The best shape of cluster for the spinless t–V model on the comb at n = 3/8

Spinless fermions move on an infinite one-dimensional lattice with sites A and B in each cell. Each cell's bonds, with the far end's cell offset in brackets, are of two types:
  α (backbone): A–A(1), with t = 1, V = 1
  β (teeth): A–B, with t = 0.7, V = 0.7
Coordination numbers are 3 for A, and 1 for B.

  H = Σ_bonds [−t T_ij + V n_i n_j],

with T_ij = c†_i c_j + h.c. and n_i = c†_i c_i. There are n = 3/8 fermions per site, or 3/4 per cell, and e is the ground-state energy per site.

Which of these clusters of six sites gives the highest lower bound on e? Sites are named by position, so B1 is site B of cell 1.
  (a) A0 B0 A1 B1 A2 B2
  (b) A0 B0 A1 A2 A3 B3
  (c) A0 B0 A1 A2 B2 A3
  (d) A0 B0 A1 B1 A2 A3
  (e) A0 A1 B1 A2 B2 A3
  (f) A0 B0 A1 A2 A3 A4
  (g) A0 A1 B1 A2 A3 A4
  (h) A0 A1 A2 B2 A3 A4

Bounds are rounded outwards (lower ones down, upper ones up). Gaps come from the printed numbers.

Averaging a ground state over the lattice's symmetries keeps its energy and gives equivalent terms equal means. So if a cluster operator h has the same total coefficient, for each type of term, as one cell of H − μ Σ n_i, then 2e − 0.75μ = ⟨h⟩, which is at least the lowest level λ of h over all sectors of particle number. Each bound has its own best μ, and a cluster's means refer to a mixture of the lowest states of h with the right density. A cell has one α bond and one β bond, so with the sites numbered as listed, equal weights are:
cluster | bonds | shape | weight of a bond (α, β) | of a site (A, B)
(a) | α 13 35, β 12 34 56 | tree | 1/2, 1/3 | 1/3, 1/3
(b) | α 13 34 45, β 12 56 | path | 1/3, 1/2 | 1/4, 1/2
(c) | α 13 34 46, β 12 45 | tree | 1/3, 1/2 | 1/4, 1/2
(d) | α 13 35 56, β 12 34 | tree | 1/3, 1/2 | 1/4, 1/2
(e) | α 12 24 46, β 23 45 | tree | 1/3, 1/2 | 1/4, 1/2
(f) | α 13 34 45 56, β 12 | path | 1/4, 1 | 1/5, 1
(g) | α 12 24 45 56, β 23 | tree | 1/4, 1 | 1/5, 1
(h) | α 12 23 35 56, β 34 | tree | 1/4, 1 | 1/5, 1

Upper bounds come from trial states. Uncorrelated sites, filled at random, have energy 153/1280. A Hartree–Fock state with about equal densities on equivalent sites gives e ≤ −0.3819. Matrix-product states of bond dimension 16, 40 and 100 give e ≤ −0.3883, −0.3884 and −0.3885. A gap is the distance from a lower bound to −0.3885, relative to the energy 153/1280 + 0.3885 ≈ 0.5080 gained over the uncorrelated sites.

Each bound is at its best μ. N lists the particle numbers in one optimal mixture, with uncertified probabilities.
cluster | equal weights | optimized weights | gap | N | seconds
(a) | −0.4558 | −0.4274 | 7.7% | 1 (0.02), 2 (0.71), 3 (0.27) | <0.1
(b) | −0.5070 | −0.5015 | 22% | 2 (0.72), 3 (0.28) | <0.1
(c) | −0.4880 | −0.4405 | 10% | 2 (0.832), 3 (0.104), 4 (0.064) | 0.1
(d) | −0.4841 | −0.4306 | 8.3% | 2 (0.73), 3 (0.27) | 0.1
(e) | −0.4591 | −0.4252 | 7.2% | 2 (0.74), 3 (0.26) | 0.1
(f) | −0.5651 | −0.5141 | 25% | 2 (0.64), 3 (0.36) | 0.1
(g) | −0.5518 | −0.4405 | 10% | 1 (0.07), 2 (0.70), 3 (0.17), 4 (0.06) | 0.1
(h) | −0.5194 | −0.4404 | 10% | 2 (0.78), 3 (0.22) | 0.1

Cluster (e) is best after optimization, while with equal weights (a) is best. Reweighting helps (g) most, by 0.1113.

The weights of (f), at μ = −0.29, round to
  h = −0.54 T_13 − 0.36 T_34 − 0.05 T_45 − 0.05 T_56 − 0.7 T_12 + 0.59 n_1 n_3 + 0.27 n_3 n_4 + 0.13 n_4 n_5 + 0.01 n_5 n_6 + 0.7 n_1 n_2 + 0.34 n_1 − 0.06 n_3 + 0.03 n_4 − 0.02 n_5 + 0.29 n_2.
With 0, 1, 2, … fermions the lowest levels are about 0.00, −0.73, −0.809, −0.815, −0.71, 0.04, 2.28. The proved minimum gives e ≥ [−0.8147 − 0.29 × 0.75]/2 = −0.5161. A separate certificate, not shown, has less rounded coefficients, and its own minimum over all particle numbers gives −0.5141.

The weights of (a), at μ = 0.01, round to
  h = −(T_13 + T_35)/2 − 0.2(T_12 + T_56)/2 − 0.5 T_34 + (n_1 n_3 + n_3 n_5)/2 + 0.38(n_1 n_2 + n_5 n_6)/2 + 0.32 n_3 n_4 − 0.1(n_1 + n_5)/2 + 0.09 n_3 + 0.1(n_2 + n_6)/2 − 0.11 n_4.
The levels are about 0.00, −0.864, −0.862, −0.863, −0.63, −0.26, 1.68. The proved minimum gives e ≥ [−0.8641 + 0.01 × 0.75]/2 = −0.4283. A separate certificate with less rounded coefficients gives −0.4274.

For (e), at μ = 0.07, h is the sum over rows of the coefficient times the average of the operators.
operators | equal share | mean at equal shares (uncertified) | optimized coefficient, rounded
T_ij on α bonds, total −1:
  T_12, T_46 | 2/3 | 0.58 | −0.38
  T_24 | 1/3 | 0.27 | −0.62
n_i n_j on α bonds, total 1:
  n_1 n_2, n_4 n_6 | 2/3 | 0.02 | 0.7
  n_2 n_4 | 1/3 | 0.13 | 0.3
n_i on A, total −0.07:
  n_1, n_6 | 1/2 | 0.27 | −0.29
  n_2, n_4 | 1/2 | 0.41 | 0.22
The terms that leave no choice add −0.7(T_23 + T_45)/2 + 0.7(n_2 n_3 + n_4 n_5)/2 − 0.07(n_3 + n_5)/2.
The levels are about 0.00, −0.74, −0.902, −0.904, −0.889, −0.27, 1.56. The proved minimum gives e ≥ [−0.9039 + 0.07 × 0.75]/2 = −0.4257. A separate certificate with less rounded coefficients gives −0.4252. Equal weights let ⟨T_12⟩ exceed ⟨T_24⟩ by 0.31, and the optimum brings both to about 0.50.

The gap 0.0367 of (e) splits among the terms of H by the difference of their uncertified means:
term | coefficient per site | mean in the bound | in the best trial state | part of the gap
T_ij on α bonds | −0.5 | 0.4959 | 0.4492 | 0.023
T_ij on β bonds | −0.35 | 0.6346 | 0.6126 | 0.008
n_i n_j on α bonds | 0.5 | 0.0683 | 0.0773 | 0.005
n_i n_j on β bonds | 0.35 | 0.0307 | 0.0339 | 0.001

Two shapes can share H, each adding its own λ. Pairing (e) with (a), (b), (c), (d), (f), (g) or (h) gains nothing at this precision.

Result: −0.4252 ≤ e ≤ −0.3885, a gap of 7.2%. The lower bound comes from the separate certificate for cluster (e). The best mean-field energy found, −0.3819, is too high by 0.0066 to 0.0433.

With V set to zero, the optimized bounds become (a) −0.4913, (b) −0.5461, (c) −0.4972, (d) −0.4936, (e) −0.4869, (f) −0.5587, (g) −0.4975 and (h) −0.4975, so the lead is unchanged.